Six-state clock model on the NbO net, with J₁, J₂, J₃ and J₄

The infinite NbO net consists of the integer points (x, y, z) with one or two odd coordinates, with metric R² = x² + y² + z². Each site has an angle φ that is a multiple of 60°, and H = Σ 2J cos(φᵢ − φⱼ), counting each pair once, with couplings labelled by symmetry class.

class | R² | example | pairs per site
1 | 1 | (1,0,0) to (1,1,0) | 2
2 | 2 | (1,0,0) to (0,1,0) | 4
3 | 3 | (1,1,0) to (0,0,1) | 4
4 | 4 | (0,1,0) to (2,1,0), a site at its midpoint | 2

Bound the ground-state energy per site, E₀, for (J₁, J₂, J₃, J₄) = (3, 1, 1, −1), (6, −1, −2, −2), (−6, 1, −1, 1) and (−10, −2, 3, 1).

With spatial averages C = ⟨2cos(φᵢ − φⱼ)⟩, the energy per site is E = 2J₁C₁ + 4J₂C₂ + 4J₃C₃ + 2J₄C₄. An inequality that holds in every state of a small cluster can be averaged over all the cluster's symmetry images. That makes it a linear constraint on these moments in any configuration, periodic or not. Below, a, b, c, … are the values on a cluster's sites, in order, and brackets give the classes of their pairs. Each step adds a constraint that the last optimum violates, and minimizes E again. The steps were picked from a wider search, with the final certificate known.

For (3, 1, 1, −1), E = 6C₁ + 4C₂ + 4C₃ − 2C₄. Term by term, E ≥ −32 at the moments (C₁, C₂, C₃, C₄) = (−2, −2, −2, 2).
On the right triangle a (1,0,0), b (1,1,0), c (0,0,1) [ab in class 1; ac in 2; bc in 3], with [ab] for 2cos(a − b), [ab] + [ac] + 2[bc] ≥ −4 in all 6³ states, so L₁ = 4 + C₁ + C₂ + 2C₃ ≥ 0. It was −4 at the last optimum; now linear programming gives E ≥ −24 at (−2, −2, 0, 2).
On the right triangle a (1,0,0), b (0,1,0), c (1,1,0) [ac, bc in 1; ab in 2], 2[ab] + 3[ac] + 3[bc] ≥ −8 in all 6³ states, so L₂ = 4 + 3C₁ + C₂ ≥ 0. It was −4; now E ≥ −56/3 at (−2/3, −2, −2/3, 2).
On (1,0,0), (0,1,0), (0,0,1) [all pairs in class 2], [ab] + [ac] + [bc] ≥ −3 in all 6³ states, so L₃ = 1 + C₂ ≥ 0. It was −1; now E ≥ −18 at (−1, −1, −1, 2).
On the rectangle a (0,1,0), b (1,1,0), c (0,0,1), d (1,0,1) [ab, cd in 1; ac, bd in 2; ad, bc in 3], [ab] + [ac] + [ad] + [bc] + [bd] + [cd] ≥ −4 in all 6⁴ states, so L₄ = 2 + C₁ + C₂ + C₃ ≥ 0. It was −1; now E ≥ −16 at (−2, 2, −2, 2).
The certificate is E + 16 = 4L₄ + 2(2 + C₁) + 2(2 − C₄), in which no term is negative. From above, a search of periodic cells suggests φ = 240° where x + y + z ≡ 0 mod 2; otherwise φ = 60° (6-site cell). Per cell 2cos(φᵢ − φⱼ) sums to −24 over 12, 48 over 24, −48 over 24 and 24 over 12 pairs, which matches the optimum, so E₀ = −16.
Relative to the ordering energy (a uniformly random configuration’s energy minus this one’s), 16, the gap went 100%, 50%, 17%, 13%, 0, and dropping one constraint reopens it to 13% (L₄). For general couplings the multipliers are 4J₂ − 4J₃ on L₂, 4J₃ on L₄, 2J₁ − 12J₂ + 8J₃ on (2 + C₁) and −2J₄ on (2 − C₄). Varying J₄ alone, the proof holds for J₄ ≤ 0.

For (6, −1, −2, −2), E = 12C₁ − 4C₂ − 8C₃ − 4C₄. With L₁ to L₄, E ≥ −56 at (−2, 2, 2, 2).
On the sites of L₁, [ab] − [ac] − 2[bc] ≥ −4 in all 6³ states, so L₅ = 4 + C₁ − C₂ − 2C₃ ≥ 0. It was −4; now E ≥ −40 at (−2, 2, 0, 2).
On the sites of L₁, 2[ab] − [ac] − [bc] ≥ −4 in all 6³ states, so L₆ = 4 + 2C₁ − C₂ − C₃ ≥ 0. It was −2; now E ≥ −104/3 at (−4/3, 0, 4/3, 2).
On the sites of L₄, [ab] − [ac] − [ad] − [bc] − [bd] + [cd] ≥ −4 in all 6⁴ states, so L₇ = 2 + C₁ − C₂ − C₃ ≥ 0. It was −2/3; now E ≥ −32 at (−1, −1, 2, 2).
The certificate is E + 32 = 2L₂ + 6L₇ + 2(2 − C₃) + 4(2 − C₄). Take φ = 300° at (0,1,0); φ = 180° at (0,0,1); otherwise φ = 60°, with periods (1,1,1), (1,−1,1), (−1,1,1) (3-site cell). Per cell 2cos(φᵢ − φⱼ) sums to −6 over 6, −12 over 12, 24 over 12 and 12 over 6 pairs, which matches the optimum, so E₀ = −32.
Relative to the ordering energy, 32, the gap went 75%, 25%, 8.3%, 0, and dropping one constraint reopens it to 13% (L₂) or 8.3% (L₇). For general couplings the multipliers are (J₁ + 2J₂)/2 on L₂, (J₁ − 6J₂)/2 on L₇, (6J₂ − J₁ − 8J₃)/2 on (2 − C₃) and −2J₄ on (2 − C₄). Varying J₃ alone, the proof holds for J₃ ≤ −3/2. Above −3/2 the structure is beaten by φ = 240° where x + y + z ≡ 0 mod 2; otherwise φ = 60° (6-site cell), with moments (−2, 2, −2, 2).

For (−6, 1, −1, 1), E = −12C₁ + 4C₂ − 4C₃ + 2C₄. With L₁ to L₇, E ≥ −40 at (2, −1, 2, −2).
On the sites of L₂, 2[ab] − 3[ac] − 3[bc] ≥ −8 in all 6³ states, so L₈ = 4 − 3C₁ + C₂ ≥ 0. It was −3; now E ≥ −28 at (2, 2, 2, −2).
On (0,1,0), (2,1,0), (1,0,1) [ac, bc in 3; ab in 4], 2[ab] − 3[ac] − 3[bc] ≥ −8 in all 6³ states, so L₉ = 4 − 3C₃ + C₄ ≥ 0. It was −4; now E ≥ −68/3 at (2, 2, 2/3, −2).
On (0,1,0), (1,1,0), (2,1,0) [ab, bc in 1; ac in 4], −[ab] + 2[ac] − [bc] ≥ −4 in all 6³ states, so L₁₀ = 2 − C₁ + C₄ ≥ 0. It was −2; now E ≥ −22 at (1, −1, 1, −1).
On the tetrahedron a (1,0,0), b (0,1,0), c (1,1,0), d (1,0,1) [ac, ad, bc in 1; ab, cd in 2; bd in 3], 3[ab] − 4[ac] − 3[ad] − 3[bc] − 2[bd] + 3[cd] ≥ −12 in all 6⁴ states, so L₁₁ = 6 − 5C₁ + 3C₂ − C₃ ≥ 0. It was −3; now E ≥ −236/11 at (20/11, 16/11, 14/11, −2/11).
On the sites of L₁₀, −3[ab] + 2[ac] − 3[bc] ≥ −8 in all 6³ states, so L₁₂ = 4 − 3C₁ + C₄ ≥ 0. It was −18/11; now E ≥ −20 at (2, 2, 2, 2).
The certificate is E + 20 = (8/9)L₉ + (4/3)L₁₁ + (10/9)L₁₂ + 2(2 − C₁). Take φ = 0° everywhere. Per cell 2cos(φᵢ − φⱼ) sums to 12 over 6, 24 over 12, 24 over 12 and 12 over 6 pairs, which matches the optimum, so E₀ = −20.
Relative to the ordering energy, 20, the gap went 100%, 40%, 13%, 10%, 7.3%, 0, and dropping one constraint reopens it to 3.3% (L₉), 10% (L₁₁) or 7.3% (L₁₂). As C₄ = 2 + L₁₂ − 3(2 − C₁), and C₄ ≤ 2 always, any configuration within ε of E₀ has 2 − (3/2)ε ≤ C₄ ≤ 2.

For (−10, −2, 3, 1), E = −20C₁ − 8C₂ + 12C₃ + 2C₄. With L₁ to L₁₂, E ≥ −76 at (2, 2, −2, 2).
On the sites of L₁, −2[ab] − [ac] + [bc] ≥ −4 in all 6³ states, so L₁₃ = 4 − 2C₁ − C₂ + C₃ ≥ 0. It was −4; now E ≥ −46 at (1, 0, −2, −1).
On the sites of L₉, 2[ab] + 3[ac] + 3[bc] ≥ −8 in all 6³ states, so L₁₄ = 4 + 3C₃ + C₄ ≥ 0. It was −3; now E ≥ −128/3 at (4/3, 0, −4/3, 0).
On the sites of L₄, −[ab] − [ac] + [ad] + [bc] − [bd] − [cd] ≥ −4 in all 6⁴ states, so L₁₅ = 2 − C₁ − C₂ + C₃ ≥ 0. It was −2/3; now E ≥ −36 at (6/5, −2/5, −6/5, −2/5).
On the tetrahedron a (1,−1,0), b (1,1,0), c (0,0,1), d (2,0,1) [ac, ad, bc, bd in 3; ab, cd in 4], [ab] + [ac] + [ad] + [bc] + [bd] + [cd] ≥ −4 in all 6⁴ states, so L₁₆ = 2 + 2C₃ + C₄ ≥ 0. It was −4/5; now E ≥ −388/11 at (14/11, −2/11, −10/11, −2/11).
On the centred square a (1,0,0), b (0,1,0), c (1,1,0), d (2,1,0), e (1,2,0), add these lines, whose means follow the arrows:
  −5([ac] + [bc] + [cd] + [ce]) → −20C₁
  2([ab] + [ad] + [be] + [de]) → 8C₂
  2([ae] + [bd]) → 4C₄
Over 6⁵ states the least sum is −20, so L₁₇ = 5 − 5C₁ + 2C₂ + C₄ ≥ 0. It was −21/11; now E ≥ −32 at (1, 1/2, −1/2, −1).
The certificate is E + 32 = (80/7)L₁₅ + (2/7)L₁₆ + (12/7)L₁₇. Take φ = 300° at (1,0,1); φ = 240° at (0,0,1); φ = 180° at (0,1,1); φ = 120° at (0,1,0); φ = 60° at (1,1,0); otherwise φ = 0°, with periods (2,0,0), (0,2,0), (0,0,2) (6-site cell). Per cell 2cos(φᵢ − φⱼ) sums to 12 over 12, −24 over 24, −48 over 24 and 24 over 12 pairs, and the moments are (1, −1, −2, 2), so E₀ = −32.
Relative to the ordering energy, 32, the gap went 138%, 44%, 33%, 13%, 10%, 0, and dropping one constraint reopens it to 28% (L₁₅), 0.94% (L₁₆) or 10% (L₁₇). The simpler choice of φ = 0° everywhere has moments (2, 2, 2, 2), so the certificate's nonzero terms are L₁₆ = 8 and L₁₇ = 1, and it lies (2/7)·8 + (12/7)·1 = 4 above the lower bound.

The searches whose results were kept took 0.2 s.